A sum of squares for the Hubbard model on the complete bipartite graph of 2 + 4 sites

The operator cᵢσ removes an electron of spin σ, with nᵢσ = c†ᵢσcᵢσ and nᵢ = nᵢ↑ + nᵢ↓. Summing over both spins, over all sites and over the bonds 1–3, 1–4, 1–5, 1–6, 2–3, 2–4, 2–5, 2–6, H = −Σ t(c†ᵢσcⱼσ + h.c.) + Σ U nᵢ↑nᵢ↓. There are N particles. Enclose the lowest eigenvalue E₀ for
  (a) t = 2; U = 3; N = 6
  (b) t = 1 on 1–4, 2–4 and 3 elsewhere; U = 4; N = 5

Bounds are rounded outwards (lower ones down, upper ones up). Percentages come from the rounded numbers as printed.

(a) The aim is to write the energy as a constant plus squares A†A, whose means cannot be negative. H is unchanged by complex conjugation, ↑ ↔ ↓ and the site permutations (3 4 5 6), (1 2) and (3 4). Average the ground state over the group that these generate, and write ≃ between operators that then have equal means. Then H ≃ −64c†₁↑c₃↑ + 6n₁↑n₁↓ + 12n₃↑n₃↓. Take
  A₁ = 3c₁↑ + 3c₂↑ − 2c₃↑ − 2c₄↑ − 2c₅↑ − 2c₆↑
    A₁†A₁ = 9n₁↑ + 9n₂↑ + 4n₃↑ + 4n₄↑ + 4n₅↑ + 4n₆↑ + (9c†₁↑c₂↑ − 6c†₁↑c₃↑ − 6c†₁↑c₄↑ − 6c†₁↑c₅↑ − 6c†₁↑c₆↑ − 6c†₂↑c₃↑ − 6c†₂↑c₄↑ − 6c†₂↑c₅↑ − 6c†₂↑c₆↑ + 4c†₃↑c₄↑ + 4c†₃↑c₅↑ + 4c†₃↑c₆↑ + 4c†₄↑c₅↑ + 4c†₄↑c₆↑ + 4c†₅↑c₆↑ + h.c.) ≃ 18n₁↑ + 16n₃↑ + 18c†₁↑c₂↑ − 96c†₁↑c₃↑ + 48c†₃↑c₄↑
  A₂ = 3c†₁↑ + 3c†₂↑ + 2c†₃↑ + 2c†₄↑ + 2c†₅↑ + 2c†₆↑
    A₂†A₂ = 34 − 9n₁↑ − 9n₂↑ − 4n₃↑ − 4n₄↑ − 4n₅↑ − 4n₆↑ − (9c†₁↑c₂↑ + 6c†₁↑c₃↑ + 6c†₁↑c₄↑ + 6c†₁↑c₅↑ + 6c†₁↑c₆↑ + 6c†₂↑c₃↑ + 6c†₂↑c₄↑ + 6c†₂↑c₅↑ + 6c†₂↑c₆↑ + 4c†₃↑c₄↑ + 4c†₃↑c₅↑ + 4c†₃↑c₆↑ + 4c†₄↑c₅↑ + 4c†₄↑c₆↑ + 4c†₅↑c₆↑ + h.c.) ≃ 34 − 18n₁↑ − 16n₃↑ − 18c†₁↑c₂↑ − 96c†₁↑c₃↑ − 48c†₃↑c₄↑
Let W = A₁†A₁ + A₂†A₂, and compare it with the energy term by term:
operator | coefficient in W | in 3H
c†₁↑c₃↑ | −96 − 96 = −192 | −192
n₁↑n₁↓ | 0 | 18
n₃↑n₃↓ | 0 | 36
n₁↑ | 18 − 18 = 0 | 0
c†₁↑c₂↑ | 18 − 18 = 0 | 0
n₃↑ | 16 − 16 = 0 | 0
c†₃↑c₄↑ | 48 − 48 = 0 | 0
1 | 34 | 0
So 3H ≃ W − 34 + 18n₁↑n₁↓ + 36n₃↑n₃↓. As ⟨W⟩ ≥ 0 and products of n's have means in [0, 1] and the other terms in [−½, ½], E₀ ≥ −34/3 ≥ −11.3334.

For an upper bound, take the product (unnormalized; a ket lists its sites' occupations 0, ↑, ↓ or 2, and its own creation operators stand in the order of those sites, ↑ before ↓):
  2|2↑0⟩ − 2|20↑⟩ − |↑20⟩ − 2|↑↑↓⟩ − 2|↑↓↑⟩ + |↑02⟩ + 4|↓↑↑⟩ − 2|02↑⟩ + 2|0↑2⟩ on sites 1, 3 and 6, with ⟨c†₁↑c₃↑⟩ = ⟨c†₁↓c₃↓⟩ = ⟨c†₁↑c₆↑⟩ = ⟨c†₁↓c₆↓⟩ = 1/3, ⟨n₁↑n₁↓⟩ = 4/21, ⟨n₃↑n₃↓⟩ = ⟨n₆↑n₆↓⟩ = 5/42
  2|2↑0⟩ − 2|20↑⟩ − |↑20⟩ − 2|↑↑↓⟩ − 2|↑↓↑⟩ + |↑02⟩ + 4|↓↑↑⟩ − 2|02↑⟩ + 2|0↑2⟩ on sites 2, 4 and 5, with ⟨c†₂↑c₄↑⟩ = ⟨c†₂↓c₄↓⟩ = ⟨c†₂↑c₅↑⟩ = ⟨c†₂↓c₅↓⟩ = 1/3, ⟨n₂↑n₂↓⟩ = 4/21, ⟨n₄↑n₄↓⟩ = ⟨n₅↑n₅↓⟩ = 5/42
The blocks are created one after another. Between two of them, hopping has mean 0, and densities are independent. This gives −32·(1/3) = −32/3 from the hopping and 6·(4/21) + 12·(5/42) = 18/7 from the interaction. So ⟨H⟩ = −170/21 ≤ −8.0952.

Hence −11.3334 ≤ E₀ ≤ −8.0952, a gap of 30% of the energy that the trial state gains by hopping (10.667). Numerically (uncertified) E₀ ≈ −9.1601, so the lower bound has 67% of the slack.

(b) H is unchanged by complex conjugation, ↑ ↔ ↓ and the site permutations (3 5 6), (1 2) and (3 5). Average the ground state over the group that these generate, and write ≃ between operators that then have equal means. Then H ≃ −72c†₁↑c₃↑ − 8c†₁↑c₄↑ + 8n₁↑n₁↓ + 12n₃↑n₃↓ + 4n₄↑n₄↓. Take
  A₁ = 4c₁↑ + 4c₂↑ − 3c₃↑ − c₄↑ − 3c₅↑ − 3c₆↑
    A₁†A₁ = 16n₁↑ + 16n₂↑ + 9n₃↑ + n₄↑ + 9n₅↑ + 9n₆↑ + (16c†₁↑c₂↑ − 12c†₁↑c₃↑ − 4c†₁↑c₄↑ − 12c†₁↑c₅↑ − 12c†₁↑c₆↑ − 12c†₂↑c₃↑ − 4c†₂↑c₄↑ − 12c†₂↑c₅↑ − 12c†₂↑c₆↑ + 3c†₃↑c₄↑ + 9c†₃↑c₅↑ + 9c†₃↑c₆↑ + 3c†₄↑c₅↑ + 3c†₄↑c₆↑ + 9c†₅↑c₆↑ + h.c.) ≃ 32n₁↑ + 27n₃↑ + n₄↑ + 32c†₁↑c₂↑ − 144c†₁↑c₃↑ − 16c†₁↑c₄↑ + 18c†₃↑c₄↑ + 54c†₃↑c₅↑
  A₂ = 4c†₁↑ + 4c†₂↑ + 3c†₃↑ + c†₄↑ + 3c†₅↑ + 3c†₆↑
    A₂†A₂ = 60 − 16n₁↑ − 16n₂↑ − 9n₃↑ − n₄↑ − 9n₅↑ − 9n₆↑ − (16c†₁↑c₂↑ + 12c†₁↑c₃↑ + 4c†₁↑c₄↑ + 12c†₁↑c₅↑ + 12c†₁↑c₆↑ + 12c†₂↑c₃↑ + 4c†₂↑c₄↑ + 12c†₂↑c₅↑ + 12c†₂↑c₆↑ + 3c†₃↑c₄↑ + 9c†₃↑c₅↑ + 9c†₃↑c₆↑ + 3c†₄↑c₅↑ + 3c†₄↑c₆↑ + 9c†₅↑c₆↑ + h.c.) ≃ 60 − 32n₁↑ − 27n₃↑ − n₄↑ − 32c†₁↑c₂↑ − 144c†₁↑c₃↑ − 16c†₁↑c₄↑ − 18c†₃↑c₄↑ − 54c†₃↑c₅↑
Let W = A₁†A₁ + A₂†A₂:
operator | in W | in 4H
c†₁↑c₃↑ | −144 − 144 = −288 | −288
c†₁↑c₄↑ | −16 − 16 = −32 | −32
n₁↑n₁↓ | 0 | 32
n₃↑n₃↓ | 0 | 48
n₄↑n₄↓ | 0 | 16
n₁↑ | 32 − 32 = 0 | 0
c†₁↑c₂↑ | 32 − 32 = 0 | 0
n₃↑ | 27 − 27 = 0 | 0
c†₃↑c₄↑ | 18 − 18 = 0 | 0
c†₃↑c₅↑ | 54 − 54 = 0 | 0
n₄↑ | 1 − 1 = 0 | 0
1 | 60 | 0
So 4H ≃ W − 60 + 32n₁↑n₁↓ + 48n₃↑n₃↓ + 16n₄↑n₄↓. Thus E₀ ≥ −15.

For an upper bound, take the product:
  6|200⟩ + 6|↑↓0⟩ + 6|↑0↓⟩ − 6|↓↑0⟩ − 6|↓0↑⟩ + 3|020⟩ + 5|0↑↓⟩ − 5|0↓↑⟩ + 3|002⟩ on sites 1, 3 and 6, with ⟨c†₁↑c₃↑⟩ = ⟨c†₁↓c₃↓⟩ = ⟨c†₁↑c₆↑⟩ = ⟨c†₁↓c₆↓⟩ = 21/62, ⟨n₁↑n₁↓⟩ = 9/62, ⟨n₃↑n₃↓⟩ = ⟨n₆↑n₆↓⟩ = 9/248
  4|2↑0⟩ − |20↑⟩ − |↑20⟩ − 5|↑↑↓⟩ + |↑02⟩ + 6|↓↑↑⟩ − |02↑⟩ + 4|0↑2⟩ on sites 2, 4 and 5, with ⟨c†₂↑c₄↑⟩ = ⟨c†₂↓c₄↓⟩ = 10/97, ⟨c†₂↑c₅↑⟩ = ⟨c†₂↓c₅↓⟩ = 45/97, ⟨n₂↑n₂↓⟩ = ⟨n₅↑n₅↓⟩ = 17/97, ⟨n₄↑n₄↓⟩ = 2/97
This gives −24·(21/62) − 4·(10/97) − 12·(45/97) = −42424/3007 from the hopping and 4·(9/62) + 8·(17/97) + 8·(9/248) + 4·(2/97) = 7083/3007 from the interaction. So ⟨H⟩ ≤ −11.7529.

Hence −15 ≤ E₀ ≤ −11.7529, a gap of 23% of the energy that the trial state gains by hopping (14.108). Numerically E₀ ≈ −13.0231, so the lower bound has 61% of the slack.